Three different atoms in a one-dimensional trap

Atoms A, B and C of masses 3, 2 and 1 move on a continuous line, each in a harmonic trap with ħ = ω = 1. Pairs repel by gδ(x − x′), with g(AB) = 0.5, g(AC) = 1 and g(BC) = 0.5. E is the lowest level of odd parity of the internal motion, without the centre of mass's ½.

Bounds are rounded outwards (lower ones down, upper ones up). Gaps come from the printed numbers.

In mass-scaled coordinates this is a plane oscillator, where a pair of reduced mass μ makes a δ line of strength γ = g√μ: 0.5√(6/5) = 0.54772 for AB, 1√(3/4) = 0.86603 for AC and 0.5√(2/3) = 0.40825 for BC. Each ordering fills a wedge of angle φ, with cos²φ = (6/5) × (3/4)/3² = 1/10 (71.57°) for BAC, cos²φ = (6/5) × (2/3)/2² = 1/5 (63.43°) for ABC and cos²φ = (3/4) × (2/3)/1² = 1/2 (45.00°) for ACB. Free levels are 2, 2, 4, 4, 4, 4, 6, 6, …, and hard cores on all three pairs give 1 + 180°/71.57° in BAC, so 2 ≤ E ≤ 3.516.

In the free states with (1, 0) and (0, 1) quanta along and across AB, √π V = 0.54772 × [[1, 0], [0, 0]] + 0.86603 × [[1/10, 3/10], [3/10, 9/10]] + 0.40825 × [[1/5, −2/5], [−2/5, 4/5]] ≈ [[0.716, 0.097], [0.097, 1.106]], with eigenvalues 0.693 and 1.129, so first order estimates 2 + 0.693/√π = 2.391.

Weinstein weakens each line by letting it act on only n Hermite modes. With G their free resolvent, each negative eigenvalue of 1/γ + G(ε) is a level lifted above ε. Take ε = 2.33 and the mode x exp(−x²/2), which leaves 0.83 for the motion across. On one line G = Γ(−0.165)/2Γ(0.335) = −1.2816. Between lines whose directions differ by θ, √π G = Σⱼ C(2j, j) 4⁻ʲ cos²ʲ⁻¹θ (cos²θ − 2j sin²θ)/(2j + 2 − ε):
AB and AC, θ = 71.57°: √(1/10) × [−1/0.33 − (17/20)/1.67 − (21/160)/3.67 − (53/3200)/5.67 − 0.00194/7.67 + …], so the whole series gives G = −0.6384
AB and BC, θ = 63.43°: √(1/5) × [−1/0.33 − (7/10)/1.67 − (9/40)/3.67 − (23/400)/5.67 − (217/16000)/7.67 + …], so G = −0.8889
AC and BC, θ = 180° − 45.00°: −√(1/2) × [−1/0.33 − (1/4)/1.67 − (9/32)/3.67 − (25/128)/5.67 − (245/2048)/7.67 + …], so G = 1.3245.
On AB, AC and BC, 1/γ + G = [[1.8257 − 1.2816, −0.6384, −0.8889], [−0.6384, 1.1547 − 1.2816, 1.3245], [−0.8889, 1.3245, 2.4495 − 1.2816]], with eigenvalues −0.958, −0.037 and 2.58. Of two free levels under 2.33, none can stay, so E ≥ 2.33. At 2.38, [[0.776, −0.570, −0.792], [−0.570, 0.105, 1.168], [−0.792, 1.168, 1.400]] lifts one of two, too few.

Rayleigh–Ritz with polynomials in each wedge's polar coordinates gives upper bounds. Gaps are relative to the shift from 2, about 0.336.
n | trial functions | lower | upper | gap | time
1 | 6 | 2.335 | 2.358 | 6.8% | 0.10 s
2 | 18 | 2.33579 | 2.33616 | 0.11% | 0.14 s
4 | 60 | 2.3358403 | 2.3358503 | 0.0030% | 0.16 s
8 | 126 | 2.3358481 | 2.3358497 | 0.00048% | 0.24 s
16 | 270 | 2.33584941 | 2.33584968 | 8.0×10⁻⁵% | 0.47 s
So 2.33584941 ≤ E ≤ 2.33584968. Eight modes give 2.070 without AB (whose trial ⟨V⟩ is 0.210), 2.116 without AC (whose trial ⟨V⟩ is 0.006) and 2.188 without BC (whose trial ⟨V⟩ is 0.070).

The same methods enclose the other low levels of this symmetry.
level | free | bounds (lower at n = 8) | all cores hard
second | 2 | [2.506834, 2.506840] | 1 + 180°/63.43° ≈ 3.838 in ABC
third | 4 | [4.070524, 4.070525] | 1 + 180°/45.00° ≈ 5.000 in ACB
fourth | 4 | [4.292120, 4.292125] | 3 + 180°/71.57° ≈ 5.515 in BAC
fifth | 4 | [4.443089, 4.443103] | 3 + 180°/63.43° ≈ 5.838 in ABC
sixth | 4 | [4.494816, 4.494820] | 1 + 360°/71.57° ≈ 6.030 in BAC

Scaling all couplings:
g(AB), g(AC), g(BC) | lower at n = 16 | upper
0.05, 0.1, 0.05 | 2.0385162 | 2.0385163
0.25, 0.5, 0.25 | 2.1810702 | 2.1810704
1, 2, 1 | 2.5813509 | 2.5813523
5, 10, 5 | 3.2494423 | 3.2494514